Temple–Kato bounds from the top down for a quartic-plus-sextic potential in two dimensions

A particle in two dimensions has H = −∇² + V with V = 2r⁶ + 9r⁴ (ħ²/2m = 1). E₀ < E₁ < … are its levels with angular momentum ℓ = 3. Starting from a crude lower bound on E₂, enclose E₁ and then E₀.

Bounds are rounded outwards (lower ones down, upper ones up), and energy variances are rounded up. Gaps and percentages come from the rounded numbers as printed.

Writing ψ = r³e^(3iθ)f(r) makes f a radial function in 8 dimensions, with ∇²f = f″ + 7f′/r and weight r⁷.

The harmonic potential V₀ = 36r² has levels eₙ = 6(4n + 8). Since
  V − V₀ + 82/3 = 2r⁶ + 9r⁴ − 36r² + 82/3 = (r² − 4/3)²(2r² + 25/3) + 6(r² − 13/9)² ≥ 0
min–max gives E₂ ≥ 96 − 82/3 = 206/3.

Write η for a state's mean energy and σ² for its variance. For χ = (r² − 2/3)φ with φ = e^(−3r²), (H − 53)χ = (2r⁸ + 23r⁶/3 − 42r⁴ + 43r² − 38/3)φ. Averaging over the normalized φ², ⟨rⁿ⁺²⟩/⟨rⁿ⟩ = (n + 8)/12, so ⟨r²⟩ = 2/3, ⟨r⁴⟩ = 5/9, ⟨r⁶⟩ = 5/9, ⟨r⁸⟩ = 35/54, ⟨r¹⁰⟩ = 70/81, ⟨r¹²⟩ = 35/27, ⟨r¹⁴⟩ = 175/81 and ⟨r¹⁶⟩ = 1925/486. Then
  ‖χ‖² = ⟨r⁴ − 4r²/3 + 4/9⟩ = 5/9 − 8/9 + 4/9 = 1/9
  (χ, (H − 53)χ) = ⟨2r¹⁰ + 19r⁸/3 − 424r⁶/9 + 71r⁴ − 124r²/3 + 76/9⟩ = 140/81 + 665/162 − 2120/81 + 355/9 − 248/9 + 76/9 = −1/162
  ‖(H − 53)χ‖² = ⟨4r¹⁶ + 92r¹⁴/3 − 983r¹²/9 − 472r¹⁰ + 7118r⁸/3 − 34256r⁶/9 + 2913r⁴ − 3268r²/3 + 1444/9⟩ = 3850/243 + 16100/243 − 34405/243 − 33040/81 + 124565/81 − 171280/81 + 4855/3 − 6536/9 + 1444/9 = 2051/243
so η₁ = 53 + (−1/162)/(1/9) = 953/18 and σ₁² = (2051/243)/(1/9) − (1/18)² = 24611/324. As (H − E₁)(H − 206/3) ≥ 0, E₁ ≥ 953/18 − (24611/324)/(206/3 − 953/18) = 13616/283 > 48.11.

Now E₁ ≥ 48 serves in Temple's inequality for the lowest level. For f = φ = e^(−5r²/2), (H − 40)f = (2r⁶ + 9r⁴ − 25r²)φ. Averaging over the normalized φ², ⟨rⁿ⁺²⟩/⟨rⁿ⟩ = (n + 8)/10, so ⟨r²⟩ = 4/5, ⟨r⁴⟩ = 4/5, ⟨r⁶⟩ = 24/25, ⟨r⁸⟩ = 168/125, ⟨r¹⁰⟩ = 1344/625 and ⟨r¹²⟩ = 12096/3125. Then
  (f, (H − 40)f) = ⟨2r⁶ + 9r⁴ − 25r²⟩ = 48/25 + 36/5 − 20 = −272/25
  ‖(H − 40)f‖² = ⟨4r¹² + 36r¹⁰ − 19r⁸ − 450r⁶ + 625r⁴⟩ = 48384/3125 + 48384/625 − 3192/125 − 432 + 500 = 423004/3125
so η = 40 − 272/25 = 728/25 and σ² = 423004/3125 − (272/25)² < 17. Thus E₀ ≥ 728/25 − 17/(48 − 728/25) > 28.21.

Since E₀ ≤ 728/25, also (H − 728/25)(H − E₁) ≥ 0, and χ gives Kato's E₁ ≤ 953/18 + (24611/324)/(953/18 − 728/25) < 56.14.

So 28.21 ≤ E₀ ≤ 29.12, a gap of 3.2% of the height above the bottom of the well. Numerically (uncertified) E₀ ≈ 28.826. On the same scale the lower bound misses it by 2.1%, and the upper by 1.0%. The interval 48.11 ≤ E₁ ≤ 56.14, around the numerical 53.064, is 33% of the numerical spacing. Note that η₁ ≈ 52.944 lies below E₁, so it is no upper bound.